Exactly solvable pieces for the mixed-spin (1, 2) Heisenberg model on the two-sublattice body-centred cubic lattice

Spins 1 (A sites) and 2 (B sites) sit on the infinite body-centred cubic lattice. Its 3D cell has two sites (A, B), and B(−1,0,0) is B shifted by (−1,0,0) cells. Each cell's eight bonds are equivalent, with J = 1: A–B, A–B(−1,0,0), A–B(0,−1,0), A–B(0,0,−1), A–B(−1,−1,0), A–B(−1,0,−1), A–B(0,−1,−1), A–B(−1,−1,−1).
H = Σ J Sᵢ·Sⱼ counts each bond once, with ħ = 1. Bound the ground-state energy per site, e.

Decimal bounds are rounded outwards (lower ones down, upper ones up). Gaps and percentages come from the printed numbers.

Let c be the mean of ⟨S·S⟩ over the bonds. There are 4 bonds per site, so e = 4c. An operator inequality on a small piece, averaged over its symmetry copies, constrains c in any state. Minimizing e under such constraints gives a lower bound. A piece's sites are numbered as listed, and a sum of spins shares its letter with its quantum number.

Single bonds allow −3 ≤ c ≤ 2 for spins 1 and 2, so e ≥ −12, with the optimum c = −3.

Stars.
(a) On the eight-arm star {A, B, B(−1,0,0), B(0,−1,0), B(0,0,−1), B(−1,−1,0), B(−1,0,−1), B(0,−1,−1), B(−1,−1,−1)}, K = S₂+…+S₉ and T = S₁+K give S₁·K = (1/2)T(T+1) − (1/2)K(K+1) − 1, with minimum −17 at (K, T) = (16, 15) (next −16 at (15, 14), then −15 at (14, 13)). Its eight bonds give 8c ≥ −17, which the last optimum's −24 violates.
By (a), e = (1/2)(8c) ≥ −17/2, now at c = −17/8.

Complete multipartite pieces.
(b) On the complete bipartite graph of 2 + 4 sites {A, A(1,0,0), B, B(0,−1,0), B(0,0,−1), B(0,−1,−1)}, K = S₁+S₂, L = S₃+S₄+S₅+S₆ and T = K+L give K·L = (1/2)T(T+1) − (1/2)L(L+1) − (1/2)K(K+1), with minimum −18 at (K, L, T) = (2, 8, 6) (next −16 at (2, 7, 5)). Its eight bonds give 8c ≥ −18, which the last optimum's −17 satisfies.
They gain nothing, as c = −17/8 still satisfies the one inequality kept for these pieces.

Trial states give upper bounds.
Put B down and A up in every cell. Then 8 of 8 bonds are antiparallel, so c = −2 and e ≤ −8.
On each antiparallel bond, with i up and j down, now apply exp(−2iθ SˣᵢSʸⱼ), and write s = sin θ, u = cos θ. These gates commute, and a partner of spin S shortens a site's mean spin by u^(2S). Summing 2S over a site's partners gives m = 32 (A) and 16 (B). With g = uᵐ⁻¹, a gated bond's ⟨S·S⟩ is multiplied by gᵢgⱼ + s(gᵢ + gⱼ):
  c = −2u⁴⁶ − 2su¹⁵ − 2su³¹
At s = 0.04, c ≈ −2.08476 and e ≤ −8.3390.

Each row keeps the pieces above it, except in the last column. Gaps run from the exact fractions above to the −8.3390 of the gated state, relative to its magnitude.
pieces added | inequalities kept for these pieces (the strongest for each left side) | e ≥ | gap | e ≥ from these and single bonds
single bonds | 2 | −12.0000 | 44% | −12.0000
stars | 1 | −8.5000 | 1.9% | −8.5000
complete multipartite pieces | 1 | −8.5000 | 1.9% | −9.0000
The last column also rests on:
  for complete multipartite pieces, e = (1/2)(8c) ≥ −9

So −8.5000 ≤ e ≤ −8.3390.